Temple and Schur bounds for V₃Cr as an open chain of 4

Sites 1, 3, 4 are V⁴⁺ (s = 1/2); site 2 is Cr³⁺ (s = 3/2). H = Σ J Sᵢ·Sⱼ over 3 bonds (model values, cm⁻¹):
J = 20 on 2–3, 3–4
J = 11 on 1–2
Bound E(S), the lowest energy of total spin S, and find the ground state's spin.

Bounds are rounded outwards (lower ones down, upper ones up), and the squared elements w and the terms of Schur's sum are rounded up. Errors and differences come from the printed numbers.

With S(…) summing spins, H is H₀ = 11 S₁·S₂ + 20 S(1,2,4)·S₃ plus V = −20 S₁·S₃. If S(1,2) and S(1,2,4) have spins a and b, H₀ has Kambe's levels ε = 5.5 a(a+1) − 10 b(b+1) + 10 S(S+1) − 32.25. Also −20 S₁·S₃ ≥ −20×(1/2)×(1/2) = −5.

By Weyl, a sector's nth level is at least its nth ε − 5; ρ is this bound for n = 2. Its first Kambe state has ⟨H⟩ = η ≥ E, where each bond of V adds J × projection factors × the dot product of the groups it joins. V's squared elements w to other states follow from 6j symbols, and only nonzero ones are listed. Temple gives E ≥ η − Σw/(ρ − η) if η < ρ. The Schur complement gives E ≥ L if L < ρ and Σ w/(ε − 5 − L) ≤ η − L.

S = 1, 3 multiplets: (a, b) = (1, 3/2) at ε = −38.75, (2, 3/2) at −16.75, (1, 1/2) at −8.75.
  η = −38.75 − 20×(−1/6)×(−5/4) = −515/12, between −42.9167 and −42.9166, and ρ = −21.75.
  To (2, 3/2) at −16.75: w = 20²×5/192 < 10.42
  To (1, 1/2) at −8.75: w = 20²×1/72 < 5.556
  Temple: E ≥ −42.9167 − 15.976/21.1666 ≥ −43.672.
  Schur: L = −43.581 works, as 10.42/21.831 + 5.556/29.831 ≤ 0.4774 + 0.1863 = 0.6637 ≤ 0.6643.

S = 0, 1 multiplet: (a, b) = (1, 1/2) at ε = −28.75.
  η = −28.75 − 20×(−1/3)×(−3/4) = −33.75, which is E.

Diagonalization certifies −43.2886 ≤ E(1) ≤ −43.2885. Errors from that upper end, relative to η − E ≈ −42.9166 + 43.2885 = 0.3719, with Schur and Ritz keeping the lowest Kambe states exactly:
  Weyl: ≥ −43.75 (124%)
  Temple: ≥ −43.672 (103%)
  1 state: ≥ −43.581 (79%), ≤ −42.9166 (100%)
  2 states: ≥ −43.305 (4.4%), ≤ −43.223 (18%)
Second-order perturbation theory, −42.9166 − 10.42/22 − 5.556/30 ≈ −43.575, is too low by 77% of η − E.

For other spins Weyl gives E(2) ≥ −31.75 from (2, 5/2), E(3) ≥ 28.25 from (2, 5/2). So S = 1 is lowest, by between −33.75 + 43.2885 = 9.5385 and −33.75 + 43.2886 = 9.5386 cm⁻¹.